Sharing out the kinetic energy in He₄H₅¹²⁺ as a centred tetrahedron with a larger concentric tetrahedron

Nucleus 1 (charge 1) is at the origin; nuclei 2–5 (charge 2) are 0.4 from the origin along (1,1,1), (1,−1,−1), (−1,1,−1) and (−1,−1,1); nuclei 6–9 (charge 1) are 0.8 from the origin along (1,1,1), (1,−1,−1), (−1,1,−1) and (−1,−1,1). They are held fixed. An electron in ℝ³, at distances r₁, …, r₉ from them, has H = −½Δ − 1/r₁ − 2/r₂ − 2/r₃ − 2/r₄ − 2/r₅ − 1/r₆ − 1/r₇ − 1/r₈ − 1/r₉ in atomic units. How well do fragments of fewer than 9 nuclei bound its ground energy E from below?

Bounds are rounded outwards (lower ones down, upper ones up). Gaps, and the percentages of them closed, come from the printed bounds.

The point group Td makes the sites within {2–5} and {6–9} equivalent. The distances are
site | to 1 | to 2–5 | to 6–9
1 | – | 0.4 (×4) | 0.8 (×4)
2 | 0.4 | 0.653 (×3) | 0.4, 1.01 (×3)
6 | 0.8 | 0.4, 1.01 (×3) | 1.31 (×3)

If H is an average of Hamiltonians with charges on fewer sites, E is at least the average of their ground energies, since H's ground state is a trial state for each of these fragments. If each fragment's weight is shared among its images under Td, it's enough to match the total charges 1 on {1}, 8 on {2–5} and 4 on {6–9}. Single atoms do best with charge 13 each and the weights 1/13, 8/13 and 4/13, which gives E ≥ −84.5. For more sites, a search with linear programs picks weights, and charges in steps of 1. Beyond pairs it skips some sets of sites, favouring the most spread out. Pairs are certified in spheroidal coordinates, larger fragments by Birman–Schwinger.

With nearest-neighbour pairs:
−½Δ − 5/r₁ − 8/r₂ (sites 0.4 apart) ≥ −45.25, weight 1/5
−½Δ − 8/r₂ − 5/r₆ (sites 0.4 apart) ≥ −45.25, weight 4/5
The charges add up: (1/5)(5) = 1 on {1}; (1/5)(8) + (4/5)(8) = 8 on {2–5}; (4/5)(5) = 4 on {6–9}. So E ≥ −(1/5)(45.25) − (4/5)(45.25) ≥ −45.25.

With all pairs:
−½Δ − 7/r₁ − 7/r₆ (sites 0.8 apart) ≥ −34.04, weight 1/7
−½Δ − 7/r₂ − 7/r₃ (sites 0.653 apart) ≥ −36.81, weight 5/14
−½Δ − 6/r₂ − 6/r₇ (sites 1.01 apart) ≥ −24.38, weight 1/2
The charges add up: (1/7)(7) = 1 on {1}; (5/14)(14) + (1/2)(6) = 8 on {2–5}; (1/7)(7) + (1/2)(6) = 4 on {6–9}. So E ≥ −(1/7)(34.04) − (5/14)(36.81) − (1/2)(24.38) ≥ −30.20.

With triples:
−½Δ − 4/r₁ − 4/r₆ − 4/r₇ (sites 0.8, 0.8, 1.31 apart) ≥ −18.82, weight 1/4
−½Δ − 4/r₂ − 4/r₃ − 4/r₄ (sites 0.653, 0.653, 0.653 apart) ≥ −23.20, weight 3/20
−½Δ − 5/r₂ − 5/r₃ − 5/r₄ ≥ −31.33, weight 1/5
−½Δ − 4/r₂ − 4/r₃ − 5/r₈ (sites 0.653, 1.01, 1.01 apart) ≥ −21.45, weight 2/5
The charges add up: (1/4)(4) = 1 on {1}; (3/20)(12) + (1/5)(15) + (2/5)(8) = 8 on {2–5}; (1/4)(8) + (2/5)(5) = 4 on {6–9}. So E ≥ −(1/4)(18.82) − (3/20)(23.20) − (1/5)(31.33) − (2/5)(21.45) ≥ −23.04.

With quadruples:
−½Δ − 4/r₁ ≥ −8, weight 10/61
−½Δ − 3/r₁ − 2/r₂ − 3/r₇ − 3/r₈ (sites 0.4, 0.8, 0.8, 1.01, 1.01, 1.31 apart) ≥ −16.63, weight 7/61
−½Δ − 3/r₂ − 3/r₃ − 3/r₄ − 4/r₉ (sites 0.653, 0.653, 1.01, 0.653, 1.01, 1.01 apart) ≥ −20.11, weight 18/61
−½Δ − 4/r₂ − 4/r₃ − 4/r₄ − 5/r₉ ≥ −28.59, weight 26/61
The charges add up: (10/61)(4) + (7/61)(3) = 1 on {1}; (7/61)(2) + (18/61)(9) + (26/61)(12) = 8 on {2–5}; (7/61)(6) + (18/61)(4) + (26/61)(5) = 4 on {6–9}. So E ≥ −(10/61)(8) − (7/61)(16.63) − (18/61)(20.11) − (26/61)(28.59) ≥ −21.34.

All 9 nuclei together, with 19 Sturmian shells each, give −20.4164 ≤ E ≤ −20.4125 in 2.2 s. Gaps are measured from −20.4125.
fragments | site sets tried | lower | gap/(−E) | previous gap closed | added time
atoms | 3 | −84.5 | 314% | – | –
nearest-neighbour pairs | 2 | −45.25 | 122% | 61% | 0.3 s
all pairs | 6 | −30.20 | 48% | 61% | 0.5 s
triples | 9 | −23.04 | 13% | 73% | 16 s
quadruples | 9 | −21.34 | 4.5% | 65% | 18 s

By weight, the chosen pairs are 0.853 apart, against 0.842 over all 36 pairs. Searching again without one pair and its equivalents takes −30.20 to −38.55 for {2,3}, −31.14 for {1,6} and −30.91 for {2,7}. The pair bound lets each fragment choose its own state, with these uncertified moments:
state | ⟨−½Δ⟩ | ⟨1/r⟩ at 1 | ⟨1/r⟩ at 2–5 | ⟨1/r⟩ at 6–9
{1,6}, charges 7, 7 | 22.1 | 4.01 | – | 4.01
{2,3}, charges 7, 7 | 21.4 | – | 4.16 | –
{2,7}, charges 6, 6 | 16.5 | – | 3.41 | 3.41
all 9 | 5.6 | 3.08 | 2.23 | 1.27
On average they pay 19.1 of kinetic energy for 49.3 of attraction, where the real state pays 5.6 for 26.0.